Band bottom of a hexagonal array of quantum dots with plane group p3

A particle in the infinite continuum has H = −∇²/(4π²) + V. The cell is spanned by two unit vectors 120° apart. With centres in fractional coordinates, V = −1.5 in discs of radius 0.16 centred at (0.1, 0.35), (1/4, 0.9) and (0.65, 3/4); and V = 0 elsewhere. Bound its least energy E₀.

Bounds are rounded outwards (lower ones down, upper ones up), and each term in a sum's upper bound is rounded up. Percentage widths come from the printed numbers.

The discs fill f = 3×π×0.16²/(√3/2) ≈ 0.2786 of the cell. So ⟨V⟩ ≈ −0.4179, its variance is σ² ≈ 0.4522, and −1.5 ≤ E₀ ≤ −0.417. Wave vectors are listed in the reciprocal basis, so exp(2πi G·r) is periodic for integers G = (h, j), and |G|² = (4/3)[h² + hj + j²]. The ground state is periodic, and every wave but the constant has kinetic energy t = |G|² ≥ 4/3. Temple's bound is ⟨V⟩ − σ²/(4/3 − 1.5 − ⟨V⟩) ≥ −2.22, no better than min V. Capping all those t at 4/3 lowers H to 4/3 + V minus 4/3 times the projector on the constant. So E is a lower bound if 4/3 + V − E is positive, with harmonic mean at least 4/3. At E = −0.835 that mean is 1/(0.2786/(4/3 − 0.665) + 0.7214/(4/3 + 0.835)) ≈ 1.3341.

The Fourier coefficients are V(G) = V f F S, where F = 2J₁(x)/x at x = 2π|G| × radius, and S is the mean of exp(−2πi G·r) over the centres. Let w sum |V(G)|² over a set of equivalent G, so that by Parseval the w total σ². Off the constant, H ≥ t − 1.5, so by the Schur complement any E below −1/6 with Σ w/(t − 1.5 − E) ≤ ⟨V⟩ − E is a lower bound. Try E = −0.623, with F and w calculated from unrounded values:

G | count | t | x | F | S | w | w/(t − 0.877) ≤
(1, 0) | 6 | 4/3 | 1.16 | 0.841 | 0.074 − 0.260i | 0.05394 | 0.1183
(1, 1) | 6 | 4 | 2.01 | 0.573 | −0.391 − 0.569i | 0.1638 | 0.0525
(2, 0) | 6 | 16/3 | 2.32 | 0.462 | −0.333 − 0.634i | 0.1146 | 0.0258
(1, 2) | 6 | 28/3 | 3.07 | 0.203 | 0.616 − 0.056i | 0.0165 | 0.0020
(2, 1) | 6 | 28/3 | 3.07 | 0.203 | −0.270 − 0.196i | 0.00481 | 0.0006
(3, 0) | 6 | 12 | 3.48 | 0.083 | 0.214 + 0.119i | 0.000435 | 0.0001
(2, 2) | 6 | 16 | 4.02 | −0.037 | 0.270 + 0.196i | 0.000158 | 0.0001
(1, 3) | 6 | 52/3 | 4.19 | −0.064 | 0.783 + 0.029i | 0.00262 | 0.0002
(3, 1) | 6 | 52/3 | 4.19 | −0.064 | −0.495 + 0.856i | 0.00418 | 0.0003

The remaining 0.0912, or 20% of σ², has t ≥ 64/3 and adds at most 0.0045. The total, 0.2044, is under ⟨V⟩ − E ≥ 0.2051, so E₀ ≥ −0.623, which beats −0.835.

In real space, cut out a disc of radius 0.246 around each dot, with a free (Neumann) wall, which can only lower the energy. These don't overlap, and H ≥ 0 between them. At E = −0.706 the radial solution J₀(qr) has q ≈ 5.5987, no node, and u′/u ≈ −2.798 at r = 0.16. The outer solution, with decay rate 5.2794 and no slope at the wall, has the lower value −2.805 there. Joined, they make a positive u with Hu ≥ Eu, so E₀ ≥ −0.706, which is no better than −0.623.

Now keep all waves below t = Λ, and write [g] for a function's matrix in them. Schur's bound subtracts ([V²] − [V]²)/(Λ − 1.5 − E) from [V]. Capping the kinetic energy at Λ replaces [V] by [1/(Λ + V − E)]⁻¹ − Λ + E, since a positive g is at least [1/g]⁻¹. Either way, E is a lower bound if t plus that matrix has no eigenvalue below E.

waves | Λ | Ritz (upper) | Schur | capped | width/(⟨V⟩ − E₀) | time
1 | 4/3 | −0.41 | −0.98 | −0.84 | 370% | 2 ms
7 | 4 | −0.45 | −0.60 | −0.58 | 112% | 3 ms
19 | 28/3 | −0.527 | −0.547 | −0.545 | 15% | 4 ms
73 | 28 | −0.5327 | −0.5365 | −0.5364 | 3.2% | 16 ms
199 | 76 | −0.53392 | −0.53465 | −0.53464 | 0.62% | 0.1 s
595 | 676/3 | −0.53411 | −0.53426 | −0.53426 | 0.13% | 2.0 s

So −0.53426 ≤ E₀ ≤ −0.53411. From 73 waves on, the width falls about as Λ^−1.5. The Ritz state has kinetic energy 0.12, and 44% of its weight in the discs, which fill 28%.

Second-order perturbation theory has Σw/t ≈ 0.0405 + 0.0410 + 0.0215 + 0.0018 + 0.0005 + 4×10⁻⁵ + 1×10⁻⁵ + 0.0002 + 0.0002, plus at most 0.0043. Its energy, in [−0.528, −0.523], is provably too high.

At other strengths:

V scaled by | ⟨V⟩ | capped, one wave | E₀ from 199 waves
−1 | 0.418 | 0.212 | [0.3236, 0.3241]
0.25 | −0.104 | −0.129 | [−0.1114, −0.1113]
1 | −0.418 | −0.835 | [−0.53464, −0.53392]
4 | −1.672 | −5.104 | [−3.441, −3.430]